Order of two Bloch levels at Γ in a hexagonal lattice with space group P3̄c1

A particle in the infinite continuum has H = −∇² + V, with

V = −0.4 C₁ − 0.4 C₂ − 0.3 C₃
C₁ = cos x + cos y + cos(x − y)
C₂ = cos(x + 2z) + cos(y − 2z) + cos(x − y − 2z)
C₃ = [sin(2x − y) − sin(x − 2y) − sin(x + y)] sin z

The coordinates are the phases bᵢ·r of the cell's reciprocal basis, so ∇² = ∂x² + ∂x∂y + ∂y² + 0.5∂z², with energies in units of ħ²b₁²/2m. Reciprocal vectors G = (h, j, l) have integer entries, and |G|² = h² + hj + j² + 0.5l².

At Bloch vector k = (0, 0, 0), sector A is even under (x, y, z) → (−x, −x + y, −z + π), and odd under (−y, −x, z + π). Sector B is odd under (−x + y, y, z + π) and (y, x, −z + π). Bound their lowest levels, E_A and E_B, and Δ = E_B − E_A.

Bounds are rounded outwards (lower ones down, upper ones up), and each term in a sum's upper bound is rounded up. Percentages, and bounds on Δ for this V, come from the printed numbers.

Term by term V ≥ −(0.4×3 + 0.4×3 + 0.3×3) = −3.3, and subdividing the cell proves V ≥ v = −2.41.

Sector A has symmetrized waves of kinetic energy 0.5, 1.5, 1.5, …, of which six are needed.

function | kinetic energy t | mean square
f₁ = sin z | 0.5 | 1/2
f₂ = sin(x + z) − sin(y − z) − sin(x − y − z) | 1.5 | 3/2
f₃ = sin(x − z) − sin(y + z) − sin(x − y + z) | 1.5 | 3/2
f₄ = sin(2x − y) − sin(x − 2y) − sin(x + y) | 3 | 3/2
f₅ = [sin(2x − y) − sin(x − 2y) − sin(x + y)] cos 2z | 5 | 3/4
f₆ = sin(x + 3z) − sin(y − 3z) − sin(x − y − 3z) | 5.5 | 3/2

C₁f₁ = (1/2) f₂ − (1/2) f₃
C₂f₁ = −(1/2) f₂ + (1/2) f₆
C₃f₁ = (1/2) f₄ − (1/2) f₅
Vf₁ = 0.2 f₃ − 0.15 f₄ + 0.15 f₅ − 0.2 f₆

So f₁ has energy θ = 0.5, and squared couplings (after normalization) w₃ = 0.2²×3 = 0.12, w₄ = 0.15²×3 = 0.0675, w₅ = 0.15²×(3/2) = 0.03375 and w₆ = 0.2²×3 = 0.12. W = V − v is nonnegative with mean 2.41 in f₁, so Cauchy–Schwarz gives W ≥ |Wf₁⟩⟨Wf₁|/⟨f₁, Wf₁⟩ (Aronszajn). This rank-one term lifts the lowest level of −∇² + v from −1.91 to at least E, for any E between that and the next level, −0.91, at which Σ w/(t + v − E) ≤ 2.41²/(E + 1.91) − 2.41. At E = −0.95 the left side is 0.12/0.04 + 0.0675/1.54 + 0.03375/3.54 + 0.12/4.04 ≤ 3.000 + 0.044 + 0.010 + 0.030 = 3.084 and the right is at least 3.64, so E_A ≥ −0.95. V averages 0.4 in f₃, so f₁ + u f₃ has energy (0.5 + 1.2 u + 5.7 u²)/(1 + 3 u²), and u = −0.14 gives E_A ≤ 0.42.

Sector B starts at t = 0.5, 1.5, 1.5, …, of which five are needed.

function | t | mean square
g₁ = cos z | 0.5 | 1/2
g₂ = cos(x + z) + cos(y − z) + cos(x − y − z) | 1.5 | 3/2
g₃ = cos(x − z) + cos(y + z) + cos(x − y + z) | 1.5 | 3/2
g₄ = [sin(2x − y) − sin(x − 2y) − sin(x + y)] sin 2z | 5 | 3/4
g₅ = cos(x + 3z) + cos(y − 3z) + cos(x − y − 3z) | 5.5 | 3/2

C₁g₁ = (1/2) g₂ + (1/2) g₃
C₂g₁ = (1/2) g₂ + (1/2) g₅
C₃g₁ = (1/2) g₄
Vg₁ = −0.4 g₂ − 0.2 g₃ − 0.15 g₄ − 0.2 g₅

Here θ = 0.5, and w₂ = 0.4²×3 = 0.48, w₃ = 0.2²×3 = 0.12, w₄ = 0.15²×(3/2) = 0.03375 and w₅ = 0.2²×3 = 0.12. Now W has mean 2.41, and E = −1.05 lies between −1.91 and −0.91. The sum is 0.6/0.14 + 0.03375/3.64 + 0.12/4.14 ≤ 4.286 + 0.010 + 0.029 = 4.325, against 2.41²/0.86 − 2.41 ≥ 4.343, so E_B ≥ −1.05. V averages 0 in g₂, so g₁ + u g₂ has energy (0.5 − 2.4 u + 4.5 u²)/(1 + 3 u²), and u = 0.3 gives E_B ≤ 0.15.

So far −1.47 ≤ Δ ≤ 1.1, which leaves the order open. Now let P project on a sector's n functions of least kinetic energy, listed above or not. Ritz's upper bound ignores the rest. Schur's lower bound keeps the couplings to them, but lowers V to −2.41 among them. Aronszajn's lowers W = V + 2.41 ≥ 0 to WP(PWP)⁻¹PW, and also bounds the second level, which Temple's inequality needs.

sector | n | Ritz (upper) | Schur | Aronszajn | Temple | (upper − best lower)/splitting | time
A | 1 | 0.50 | −1.00 | −0.95 | no bound | 285% | 3 ms
A | 3 | 0.42 | 0.18 | 0.20 | −0.29 | 43% | 3 ms
A | 8 | 0.384 | 0.324 | 0.326 | 0.182 | 11% | 3 ms
A | 19 | 0.35064 | 0.35036 | 0.35037 | 0.34780 | 0.053% | 5 ms
A | 45 | 0.3504215 | 0.3504202 | 0.3504202 | 0.3503962 | 0.00026% | 8 ms
B | 1 | 0.50 | −1.26 | −1.05 | no bound | 305% | 4 ms
B | 3 | −0.06 | −0.26 | −0.22 | −0.42 | 31% | 4 ms
B | 7 | −0.122 | −0.177 | −0.173 | −0.277 | 10% | 4 ms
B | 16 | −0.15759 | −0.15855 | −0.15853 | −0.16354 | 0.18% | 5 ms
B | 37 | −0.158320 | −0.158363 | −0.158362 | −0.158781 | 0.0083% | 7 ms
B | 83 | −0.15835779 | −0.15835782 | −0.15835782 | −0.15835823 | 5.9×10⁻⁶% | 15 ms

Hence −0.50877932 ≤ Δ ≤ −0.50877799, and B is lower. Among all the levels at this k (uncertified), E_A is band 3 and E_B is band 2.

First-order perturbation theory gives Δ = 0, missing the splitting. Second order gives 0.5 − 0.12/1 − 0.0675/2.5 − 0.03375/4.5 − 0.12/5 ≈ 0.3215 for A, which is provably too low, by about 5.7% of |Δ|. For B it gives 0.5 − 0.6/1 − 0.03375/4.5 − 0.12/5 ≈ −0.1315, which is provably too high, by about 5.3% of |Δ|.

By Hellmann–Feynman, ⟨C⟩ is a level's slope in that term's amplitude. Every term has mean 0 in f₁ and g₁. The means in the converged states are uncertified, and the last column is proved.

term | mean in state A | in state B | Δ without the term
C₁ | 0.64 | 1.79 | [0.0222, 0.0223]
C₂ | −0.08 | 1.09 | [0.0171, 0.0172]
C₃ | 0.20 | 0.02 | [−0.535, −0.534]

Removing C₁ or C₂ reverses the order.